Ground state of 11 particles with the Coulomb repulsion 1/r on a prolate spheroid

11 identical classical particles lie on the spheroid ρ² + (z/3)² = 1 (ρ is the distance from the z axis). Each of the 55 pairs adds v = 1/r, with r the straight-line distance. Enclose the lowest energy E₀ over all configurations.

Bounds are rounded outwards (lower ones down, upper ones up). Gaps come from the printed bounds.

The tangent in r² at r = 4.45 gives v ≥ 0.33707 − 0.0056741r² (rounded outwards). All points lie in a ball of squared radius 9, so Σ_pairs r² ≤ 1089, and E₀ ≥ 12.3. A regular 11-gon at ρ = 1 has the distances 0.563, 1.081, 1.511, 1.819, 1.98. Unrounded, they give v = 1.77, 0.925, 0.662, 0.550, 0.505, so E₀ ≤ 48.6.

The best of 600 numerical descents (point group C2), with its particles grouped by place on the meridian, and with distances and energies from the unrounded positions:
particles | ρ | z | azimuths φ (°) | nearest r | Σv within
1 | 0.057 | 2.995 | 147 | 1.147 | 0
2 | 0.7 to 0.77 | 1.93 to 2.13 | 0 221 | 1.15 to 1.3 | 0.7191
1 | 0.897 | 1.327 | 103 | 1.492 | 0
1 | 0.988 | 0.468 | 312 | 1.814 | 0
1 | 1 | 0 | 183 | 1.809 | 0
1 | 0.988 | −0.468 | 55 | 1.814 | 0
1 | 0.897 | −1.327 | 264 | 1.492 | 0
2 | 0.7 to 0.77 | −2.13 to −1.93 | 7 146 | 1.15 to 1.3 | 0.7191
1 | 0.057 | −2.995 | 220 | 1.147 | 0
Pairs between rows add 22.7436. The total, verified and rounded up, gives E₀ ≤ 24.1818.

Let K(x, x′) = Σ_m K_m(s, s′) cos m(φ − φ′), s being the place on the meridian. If each K_m is a positive semidefinite form in a few functions of s, then Σ_ij K, with i = j included, is a sum of squares. Subtracting it and sharing the one-body terms among the pairs gives E₀ ≥ 55 min [v − 2K(x, x′) + W(x) + W(x′)] with W = −K(x, x)/10. With functions adapted to the trial configuration above, a semidefinite program picks K at sampled positions, and the minimum is then bounded rigorously on small cells that cover all positions. Its dual, the relaxed optimum, is a pair distribution that no configuration need have. The table gives its (uncertified) particle count and mean z in zones cut midway between the rows above. Gaps are relative to 11a|v′(a)| = 8.46, with a = 1.30 the median nearest distance.
functions for m = 0, 1, … | relaxed optimum | lower bound | gap | seconds
5 1 | 1.98 at 2.89, 0.58 at 2.04, 1.99 at 1.25, 0.92 at 0.65, 0.01 at −0.04, 1.03 at −0.64, 1.95 at −1.25, 0.48 at −2.03, 2.06 at −2.89 | 21.94 | 26% | 6.1
6 3 1 | 1.96 at 2.99, 0.87 at 1.88, 0.9 at 1.42, 1.77 at 0.62, 0.01 at −0.03, 1.79 at −0.62, 0.77 at −1.4, 0.99 at −1.85, 1.94 at −2.99 | 22.98 | 14% | 7.4
9 6 3 1 | 1.23 at 2.99, 1.68 at 2, 1.31 at 1.25, 0.71 at 0.47, 1.14 at ≈0, 0.72 at −0.47, 1.32 at −1.25, 1.66 at −2.01, 1.23 at −2.99 | 24.027 | 1.8% | 8.2
11 9 7 5 2 | 1.05 at 3, 2.18 at 1.96, 0.61 at 1.29, 1.12 at 0.6, 1.08 at ≈0, 1.14 at −0.59, 0.67 at −1.33, 2.1 at −1.97, 1.05 at −3 | 24.1338 | 0.57% | 10
13 12 12 10 7 5 2 | 1.02 at 2.99, 2.07 at 2.01, 0.72 at 1.31, 1.31 at 0.56, 0.76 at ≈0, 1.31 at −0.56, 0.72 at −1.31, 2.07 at −2.01, 1.02 at −2.99 | 24.1613 | 0.24% | 17

Of the best kernel's gap of 0.0205 (with shares from unrounded values), 31% is the trial's Σ_ij K, led by m = 1 (16%), m = 0 (5%) and m = 2 (5%). Passing from sampled positions to whole cells loses 29%, and the rest is pairs above the minimum.

The number n of particles with |z| < 3 cos(13π/32) ≈ 0.871 is 3 in the trial and 3.33 in the best kernel's relaxed optimum. Adding up the table's zones by their means would give 3.38, but the cut runs through a zone. Once n is fixed, pairs with two, one or no particles there can have separate minima. For n = 3 a new kernel gives 3 × 0.4393191 + 24 × 0.4392837 + 28 × 0.4393266 ≥ 24.1619. One more kernel is made for n = 0 to 2 together and one for n = 4 to 11 together (42 s in all), and each n takes the best bound from any kernel, the earlier ones included:
n | E, at least
0 | 24.1766
1 | 24.1694
2 | 24.1621
3 | 24.1619
4 | 24.1637
5 | 24.1690
6 | 24.1740
7 | 24.1786
8 to 11 | 24.1829
Bounds above 24.1818 rule out all but n = 0 to 7 for a ground state. In all, 24.1619 ≤ E₀ ≤ 24.1818, a gap of 0.24% against the tangent's 140%.